Bounds on ground-state correlations in the attractive Hubbard model on the square-octagon lattice at n = 1

Spin-½ electrons move on an infinite two-dimensional lattice with sites A, B, C and D in each cell. Each cell's bonds, with the far end's cell offset in brackets, are of two types:
  α (in squares): A–B, A–D, B–C, C–D
  β (between squares): A–C(1,0), B–D(0,1)
Each site has three bonds.

  H = −Σ_bonds t T_ij + Σ_sites (U/2) q_i²,

with T_ij = Σ_σ (c†_iσ c_jσ + h.c.) and q_i = n_i − 1. Here t = 1 and U = −2. There is n = 1 electron per site, and e is the ground-state energy per site. What can be proved about ⟨q(A00)²⟩ and ⟨T(A00,B00)⟩ and about other local means, in any ground state averaged over the translations and point symmetries of H? Sites are named by position, so B10 is site B of cell (1,0).

Bounds and proved ranges are rounded outwards (lower ends down, upper ends up). Percentages and ratios come from the printed numbers.

Averaging also over spin rotations and the particle–hole symmetry changes none of the means bounded here. The state's expectation values (moments) have the given density, and obey four more kinds of constraint. Minimizing and maximizing a mean over all symmetric moments that do so is a semidefinite program, whose dual certifies the range.

Positivity: ⟨O†O⟩ ≥ 0 for every O on one bond, and for all linear combinations of the following. Operators are taken from windows: those of radius 0 to 3, counted in bonds, around the site A00 hold 1, 4, 9 and 17 sites. The largest supplies c_i; b_i. That of radius 2 supplies S_i; {n_i, n_i²}; c_i c_i; c†_i c_j; c_i c_j; q_i c_j; S_i c_j; c†_i c_j c_j; S_i S_j. Here a pair i, j is a bond; b_iσ = (2n_i,−σ − 1)c_iσ; S is the spin. Adjoints and all spin components are included. Positivity is also imposed for all O on the sites A00 B00 C00 D01. These involve 768 moments and give e ≥ −2.105.

Energy: a ground state lies below every trial state. Uncorrelated sites, filled at random so as to minimize just the on-site terms, have energy −1. A BCS state (on-site pair amplitudes up to 0.17) gives e ≤ −1.981. Separate strips holding 11/12 of the bonds, in matrix-product states of bond dimension 120, give e ≤ −1.938. So the moments' energy is held below −1.981.

Stationarity: ⟨[H, O]⟩ = 0 for every number-conserving O. A search among O of low degree gave 22 independent equations with no new moments, raising the bound to −2.099. Examples follow. We write P_ij = c†_i↑ c†_i↓ c_j↓ c_j↑ + h.c., X_ij = Σ_σ (c†_iσ c_jσ + h.c.)(n_i,−σ − ½), Y_ij = Σ_σ (c†_iσ c_jσ + h.c.)(n_i,−σ − n_j,−σ)², S_ij = ½ c†_i σ c_j + h.c. (σ being the Pauli matrices) and R_kij = c†_k↑ c†_k↓ (c_i↓ c_j↑ + c_j↓ c_i↑) + h.c.
O = Σ_σ (n_i,−σ − ½) c†_iσ c_jσ − h.c., with i = C10, j = A00, gives after merging equivalent terms
  −1 + 2⟨q(A00)²⟩ + 2⟨X(A00,B10)⟩ − ⟨q(A00) q(C10)⟩ + 4⟨S(A00)·S(C10)⟩ + 2⟨P(A00,C10)⟩ − ⟨Y(A00,C10)⟩ − ⟨q(C10) T(A00,B10)⟩ + 4⟨S(C10)·S(A00,B10)⟩ + 2⟨R(C10,A00,B10)⟩ = 0.
Without stationarity, the moments found at the lowest and highest ⟨q(A00)²⟩ make it −1.17 and 1.27.
O = Σ_σ (n_i,−σ − ½) c†_iσ c_jσ − h.c., with i = B00, j = A00, gives after merging equivalent terms
  −1 + 2⟨q(A00)²⟩ − ⟨q(A00) q(B00)⟩ + 4⟨S(A00)·S(B00)⟩ + 2⟨P(A00,B00)⟩ − ⟨Y(A00,B00)⟩ + ⟨X(A00,C00)⟩ + ⟨X(A00,D01)⟩ − 0.5⟨q(B00) T(A00,C00)⟩ + 2⟨S(B00)·S(A00,C00)⟩ + ⟨R(B00,A00,C00)⟩ − 0.5⟨q(B00) T(A00,D01)⟩ + 2⟨S(B00)·S(A00,D01)⟩ + ⟨R(B00,A00,D01)⟩ = 0.
Without stationarity, the moments found at the lowest and highest ⟨q(A00)²⟩ make it −0.68 and 0.94.

Stability: the state is a ground state of H − μN for some chemical potential μ, so ⟨O†[H − μN, O]⟩ ≥ 0. This is imposed for linear combinations of one-site operators from the window of radius 2. Particle–hole symmetry allows μ = 0, so they may add or remove particles. For Hermitian O it is the sum rule ⟨[O, [H, O]]⟩ ≥ 0:
  O = q(A00) gives 2⟨T(A00,B00)⟩ + ⟨T(A00,C10)⟩ ≥ 0.

The table has the proved ranges as constraints are added, and then as some are weakened again.
constraints | ⟨q(A00)²⟩ | ⟨T(A00,B00)⟩ | seconds
single bonds and energy | 0.109 to 0.971 | 0.362 to 2.000 | <0.1
positivity and energy | 0.460 to 0.815 | 0.491 to 0.996 | 4
+ stationarity | 0.518 to 0.729 | 0.571 to 0.964 | 4
+ stability | 0.522 to 0.729 | 0.577 to 0.964 | 4
no energy ceiling | 0.521 to 0.819 | 0.495 to 0.971 | 4
no energy ceiling and no stability | 0.000 to 1.000 | −0.985 to 0.985 | 3
For ⟨q(A00)²⟩, stationarity narrows the range by 41%, and stability then narrows it by 1.9%. With no ceiling it is 1.4 times as wide, and there stability cuts 70% of the range. For ⟨T(A00,B00)⟩, stationarity narrows the range by 22%, and stability then narrows it by 1.5%. With no ceiling it is 1.2 times as wide, and there stability cuts 76% of the range.

With all constraints, the proved ranges are these, beside uncertified values.
mean | bonds apart | proved range | best trial state
⟨q(A00)²⟩ | 0 | 0.522 to 0.729 | 0.555
⟨T(A00,B00)⟩ | 1 | 0.577 to 0.964 | 0.840
⟨T(A00,C10)⟩ | 1 | 0.711 to 1.527 | 1.172
⟨S(A00)·S(B00)⟩ | 1 | −0.122 to −0.004 | −0.066
⟨S(A00)·S(C10)⟩ | 1 | −0.188 to −0.025 | −0.129
⟨S(A00)·S(D01)⟩ | 2 | −0.096 to 0.064 | −0.002
⟨S(A00)·S(C00)⟩ | 2 | −0.126 to 0.078 | −0.006
⟨q(A00) q(B00)⟩ | 1 | −0.458 to 0.181 | −0.088
⟨q(A00) q(C10)⟩ | 1 | −0.553 to 0.170 | −0.172
⟨q(A00) q(D01)⟩ | 2 | −0.345 to 0.394 | 0.002
⟨q(A00) q(C00)⟩ | 2 | −0.411 to 0.410 | 0.008
⟨P(A00,B00)⟩ | 1 | −0.139 to 0.411 | 0.144
⟨P(A00,C10)⟩ | 1 | −0.138 to 0.539 | 0.227

The sign of the spin correlation is antiferromagnetic for ⟨S(A00)·S(B00)⟩ and ⟨S(A00)·S(C10)⟩, and left open for ⟨S(A00)·S(D01)⟩ and ⟨S(A00)·S(C00)⟩. The energy itself is known to 12% of the 0.981 gained over the uncorrelated sites: −2.099 ≤ e ≤ −1.981.